A rotating quantum dot: 5 electrons (4 up, 1 down) with angular momentum 8 at coupling 1

In the 2D continuum and in oscillator units, 5 electrons (4 up, 1 down) have H = Σ (pᵢ² + rᵢ²)/2 + Σ 1/rᵢⱼ, with ten pairs. Bound the lowest energy E with total angular momentum 8.

Final and intermediate bounds are rounded outwards (lower ones down, upper ones up), with their coefficients rounded in the safe direction. Gaps come from the printed bounds.

1. No repulsion. Angular momentum 8 takes at least 8 quanta, so E ≥ 8 + 5 = 13.

2. A tangent. 1/r is convex in r², so 1/r ≥ 3/(2d) − r²/(2d³) for any d > 0, which leaves a solvable oscillator. The sum of rᵢⱼ² is the particle number times the sum of squared distances from the centre of mass, so only the relative modes soften, to a frequency Ω. Here Ω² = 1 − 5/d³ and the constant is 15/d. The 8 quanta cost 1 each in the centre of mass and Ω < 1 otherwise, so with zero-point motion the oscillators give at least 1 + 12Ω. At and near the optimized d:
d = 2.4: Ω = √(1 − 5/2.4³) ≥ 0.7989 and E ≥ 1 + 12·0.7989 + 15/2.4 ≥ 16.836
d = 2.65: Ω = √(1 − 5/2.65³) ≥ 0.8551 and E ≥ 1 + 12·0.8551 + 15/2.65 ≥ 16.921
d = 3.3: Ω = √(1 − 5/3.3³) ≥ 0.9278 and E ≥ 1 + 12·0.9278 + 15/3.3 ≥ 16.679

3. A determinant. Fill the unit oscillator's orbitals, labelled by right and left circular quanta: (0,0) (1,0) (2,0) (3,0) for spin up; (2,0) for spin down. The pair distribution follows from the form factors ⟨a|e^(ik·r)|b⟩, quoted without e^(−x/2), where x = k²/2. Each mode contributes the Laguerre polynomial Lₙ(y) on the diagonal, and the squared modulus (m!/n!)y^(n−m)[Lₘ^(n−m)(y)]² between m < n quanta, with y = x/2. The squared form factors between different orbitals are x/2 for (0,0)(1,0); x²/8 for (0,0)(2,0); x³/48 for (0,0)(3,0); x − x²/2 + x³/16 for (1,0)(2,0); 3x²/8 − x³/8 + x⁴/96 for (1,0)(3,0); 3x/2 − 3x²/2 + x³/2 − x⁴/16 + x⁵/384 for (2,0)(3,0).
The diagonal form factors sum to 5 − 4x + 5x²/8 − x³/48, whose square is 25 − 40x + 89x²/4 − 125x³/24 + 107x⁴/192 − 5x⁵/192 + x⁶/2304.
Exchange removes the sum of all squared moduli, 4 + 3x²/2 − x³/2 + 11x⁴/96 − x⁵/96 + x⁶/2304 (spin up) and 1 − 2x + 5x²/4 − x³/4 + x⁴/64 (spin down).
Halving the rest, Σ⟨e^(ik·rᵢⱼ)⟩ = (10 − 19x + 39x²/4 − 107x³/48 + 41x⁴/192 − x⁵/128)e^(−x). By Fourier transformation, xʲe^(−x) adds to ⟨rˢ⟩ the Gaussian's value times (−s/2)(1 − s/2)…(j − 1 − s/2).
In Σ⟨1/rᵢⱼ⟩ the powers of x count as 1, 1/2, 3/4, 15/8, … times √(π/2), which gives (10 − 19/2 + 117/16 − 535/128 + 1435/1024 − 945/4096)·√(π/2) ≤ 6.0203.
Its centre of mass isn't in the ground state, so the determinant is kept whole, with the oscillator energy 13, half of it kinetic.

4. The upper bound. Stretching that state by t gives ⟨H⟩ ≤ 13/(2t²) + 13t²/2 + 6.0203/t. At t = 1.11, E ≤ 18.708.

Result: 16.921 ≤ E ≤ 18.708. The gap is 31.3% of the trial energy's rise above step 1, 5.708.

The single tangent and the same determinant at other couplings, with gaps relative to the upper bound's rise above 13:
Coupling 0.2: 13.8096 ≤ 1 + 12·√(1 − 1/2.5³) + 3/2.5 ≤ E ≤ (13/2)(1.02² + 1/1.02²) + 1.20406/1.02 ≤ 14.1907, a gap of 32.0%
Coupling 0.6: 15.3895 ≤ 1 + 12·√(1 − 3/2.6³) + 9/2.6 ≤ E ≤ (13/2)(1.07² + 1/1.07²) + 3.61218/1.07 ≤ 16.4951, a gap of 31.6%
Coupling 1.5: 18.777 ≤ 1 + 12·√(1 − 7.5/2.74³) + 22.5/2.74 ≤ E ≤ (13/2)(1.16² + 1/1.16²) + 9.03045/1.16 ≤ 21.362, a gap of 30.9%
Coupling 2.5: 22.309 ≤ 1 + 12·√(1 − 12.5/2.9³) + 37.5/2.9 ≤ E ≤ (13/2)(1.25² + 1/1.25²) + 15.05075/1.25 ≤ 26.357, a gap of 30.3%
Coupling 5: 30.347 ≤ 1 + 12·√(1 − 25/3.3³) + 75/3.3 ≤ E ≤ (13/2)(1.44² + 1/1.44²) + 30.1015/1.44 ≤ 37.517, a gap of 29.2%

Second case. 5 electrons (3 up, 2 down) have H = Σ (pᵢ² + rᵢ²)/2 + Σ 1/rᵢⱼ, with ten pairs.

1. No repulsion. As in the last case.

2. A tangent. As in the last case.

3. A determinant. Fill the unit oscillator's orbitals, labelled by right and left circular quanta: (0,0) (1,0) (2,0) for spin up; (2,0) (3,0) for spin down. The squared form factors between different orbitals are x/2 for (0,0)(1,0); x²/8 for (0,0)(2,0); x − x²/2 + x³/16 for (1,0)(2,0); 3x/2 − 3x²/2 + x³/2 − x⁴/16 + x⁵/384 for (2,0)(3,0).
The diagonal form factors sum to 5 − 4x + 5x²/8 − x³/48, whose square is 25 − 40x + 89x²/4 − 125x³/24 + 107x⁴/192 − 5x⁵/192 + x⁶/2304.
Exchange removes the sum of all squared moduli, 3 + 3x²/4 − x³/8 + x⁴/64 (spin up) and 2 − 2x + 5x²/4 − 5x³/12 + 3x⁴/32 − x⁵/96 + x⁶/2304 (spin down).
Halving the rest, Σ⟨e^(ik·rᵢⱼ)⟩ = (10 − 19x + 81x²/8 − 7x³/3 + 43x⁴/192 − x⁵/128)e^(−x).
In Σ⟨1/rᵢⱼ⟩ the powers of x count as 1, 1/2, 3/4, 15/8, … times √(π/2), which gives (10 − 19/2 + 243/32 − 35/8 + 1505/1024 − 945/4096)·√(π/2) ≤ 6.2137.
Its centre of mass isn't in the ground state, so the determinant is kept whole, with the oscillator energy 13, half of it kinetic.

4. The upper bound. Stretching that state by t gives ⟨H⟩ ≤ 13/(2t²) + 13t²/2 + 6.2137/t. At t = 1.11, E ≤ 18.883.

Result: 16.921 ≤ E ≤ 18.883. The gap is 33.4% of the trial energy's rise above step 1, 5.883.

The single tangent and the same determinant at other couplings, with gaps relative to the upper bound's rise above 13:
Coupling 0.2: 13.8096 ≤ 1 + 12·√(1 − 1/2.5³) + 3/2.5 ≤ E ≤ (13/2)(1.024² + 1/1.024²) + 1.24274/1.024 ≤ 14.2283, a gap of 34.1%
Coupling 0.6: 15.3895 ≤ 1 + 12·√(1 − 3/2.6³) + 9/2.6 ≤ E ≤ (13/2)(1.07² + 1/1.07²) + 3.72822/1.07 ≤ 16.6036, a gap of 33.7%
Coupling 1.5: 18.777 ≤ 1 + 12·√(1 − 7.5/2.74³) + 22.5/2.74 ≤ E ≤ (13/2)(1.16² + 1/1.16²) + 9.32055/1.16 ≤ 21.612, a gap of 32.9%
Coupling 2.5: 22.309 ≤ 1 + 12·√(1 − 12.5/2.9³) + 37.5/2.9 ≤ E ≤ (13/2)(1.26² + 1/1.26²) + 15.53425/1.26 ≤ 26.743, a gap of 32.3%
Coupling 5: 30.347 ≤ 1 + 12·√(1 − 25/3.3³) + 75/3.3 ≤ E ≤ (13/2)(1.45² + 1/1.45²) + 31.0685/1.45 ≤ 38.185, a gap of 31.1%

Those upper bounds use this case's own determinant. H doesn't involve spin, so every level of the more polarized first case also occurs here, and its upper bounds carry over. At coupling 1 that improves 18.883 to E ≤ 18.708.